Certifying the spin gap of a C₁₂H₁₂ hydrocarbon with one square in the Hubbard model

The molecule is C₁₂H₁₂, with the SMILES C=CC=CC=CC1=CC(C=C)=C1. Its 12 carbons, numbered in that order, have one π orbital each, and the 12 bonds are 1–2–…–11, 7–12 and 9–12. The Hamiltonian is H = −t Σ hᵢⱼ + U Σ nᵢ↑nᵢ↓, where hᵢⱼ = Σσ (c†ᵢσ cⱼσ + h.c.) hops along a bond. Here t = 1 and U = 1.5, so energies are in units of t.

For 12 π electrons in this finite lattice model, E(S) is the lowest energy with total spin S. Which spin lies lowest, and by how much?

Bounds are rounded outwards (lower ones down, upper ones up). Gaps and ratios come from the rounded numbers.

The Hückel levels are ±2.299, ±1.806, ±1.414, ±1.071, ±0.550 and 0 (twice), so 12 free electrons leave an open shell, with two in the two orbitals at 0. That level is spanned by |1⟩ − |3⟩ + |5⟩ − |7⟩ + |9⟩ − |11⟩ and |8⟩ − |12⟩, which share no atom. Atoms 1, 3, 5, 7, 9 and 11 form one sublattice, against six in the other, so Lieb's theorem gives S = 0, but not the size of the gap. The table has the first four of the seven possible spins.

S | multiplets | free electrons | E(S) ≤ (Lanczos vector)
0 | 226,512 | −14.28 | −10.5798
1 | 382,239 | −14.28 | −10.5309
2 | 196,625 | −13.18 | −9.7249
3 | 44,044 | −11.04 | −8.1208

The trial states suggest Δ = E(1) − E(0) ≈ 0.0489, but a positive lower bound on Δ needs a lower bound on E(1) above −10.5798. We minimize ⟨H⟩ over moments for which ⟨A†B⟩ is a positive semidefinite matrix, and verify the dual solution in interval arithmetic. The sector enters as ⟨A†Z⟩ = 0 for Z = Σnᵢ − 12 and the total Sᶻ − S and S⁺, which annihilate a multiplet's top state. Moments are averaged over particle–hole conjugation and the symmetry (8↔12). Rung 0 draws A and B from 1, cᵢσ, nᵢ, nᵢ↑nᵢ↓, cᵢ↑cᵢ↓ and the spins Sᵢ, and each later rung adds a family, all together with adjoints, spin-rotated images and i ↔ j.

rung | added | moments | seconds | E(0) ≥ | E(1) ≥ | Δ ≥ | Δ ≤
0 | – | 265 and 469 | 0.4 | −14.2833 | −14.2833 | −3.7035 | 3.7524
1 | nᵢ↓cᵢ↑ on the 12 atoms | 346 and 636 | 0.6 | −11.1275 | −10.9016 | −0.3218 | 0.5966
2 | Sᶻᵢcⱼ↑ + S⁻ᵢcⱼ↓ on the 12 bonds | 615 and 1205 | 2.7 | −10.8041 | −10.7050 | −0.1252 | 0.2732
3 | Sᶻᵢcₖ↑ + S⁻ᵢcₖ↓ on the 12 pairs i, k two bonds apart | 1032 and 2080 | 10 | −10.7102 | −10.6408 | −0.0610 | 0.1793
4 | c†ᵢσ cⱼσ′ and cᵢσ cⱼσ′ on the 12 bonds | 1345 and 2809 | 23 | −10.7046 | −10.6319 | −0.0521 | 0.1737
5 | c†ⱼ↓cᵢ↑cᵢ↓ on the 12 bonds | 1879 and 3920 | 49 | −10.6865 | −10.6124 | −0.0326 | 0.1556

No rung proves Δ > 0: the last leaves 0.0815 between the bounds on E(1), which is 1.7 times the expected gap. The differences of each rung's two lower bounds, 0.2259, 0.0991, 0.0694, 0.0727 and 0.0741 from rung 1 on, are only estimates. At rung 3, a rotation-invariant mixture with only ⟨S²⟩ ≥ 2 has 1032 moments and gives E(1) ≥ −10.7103, a loss of 0.0695. Keeping Sᶻ = 1 but dropping the condition on S⁺ gives −10.6410, a loss of 0.0002.

Some uncertified moments at rung 5, beside the symmetry-averaged trial states', are:

moment | S = 0, optimum | S = 0, trial | S = 1, optimum | S = 1, trial
⟨Sᶻ₁⟩ | 0.000 | 0.000 | 0.114 | 0.113
⟨Sᶻ₂⟩ | 0.000 | 0.000 | −0.022 | −0.030
⟨Sᶻ₃⟩ | 0.000 | 0.000 | 0.102 | 0.111
⟨Sᶻ₄⟩ | 0.000 | 0.000 | −0.020 | −0.035
⟨Sᶻ₅⟩ | 0.000 | 0.000 | 0.092 | 0.108
⟨Sᶻ₆⟩ | 0.000 | 0.000 | −0.012 | −0.029
⟨Sᶻ₇⟩ | 0.000 | 0.000 | 0.074 | 0.088
⟨Sᶻ₈⟩ | 0.000 | 0.000 | 0.262 | 0.261
⟨h₁₂⟩ | 1.562 | 1.603 | 1.551 | 1.589
⟨h₂₃⟩ | 1.028 | 0.991 | 1.038 | 1.006
⟨h₃₄⟩ | 1.343 | 1.374 | 1.318 | 1.346
⟨h₄₅⟩ | 1.141 | 1.119 | 1.162 | 1.149
⟨h₅₆⟩ | 1.279 | 1.293 | 1.247 | 1.256
⟨h₆₇⟩ | 1.157 | 1.150 | 1.178 | 1.188
⟨h₇₈⟩ | 0.876 | 0.870 | 0.870 | 0.864
⟨h₈₉⟩ | 0.959 | 0.954 | 0.963 | 0.977
electrons per orbital at −1.071 | 1.949 | 1.947 | 1.946 | 1.950
electrons per orbital at −0.550 | 1.897 | 1.906 | 1.873 | 1.915
electrons per orbital at 0.000 | 1.000 | 1.000 | 1.000 | 1.000
electrons per orbital at 0.550 | 0.103 | 0.094 | 0.127 | 0.085

For other values of U the first rungs give these lower bounds on Δ.

U | E(0) ≤ | E(1) ≤ | difference | rung 1 | rung 2 | rung 3
1 | −11.692 | −11.669 | 0.023 | −0.169 | −0.073 | −0.034
2 | −9.586 | −9.508 | 0.078 | −0.474 | −0.176 | −0.090
4 | −6.678 | −6.505 | 0.173 | −0.847 | −0.301 | −0.136
8 | −3.915 | −3.747 | 0.168 | −0.840 | −0.301 | −0.081
16 | −2.069 | −1.971 | 0.098 | −0.542 | −0.192 | −0.021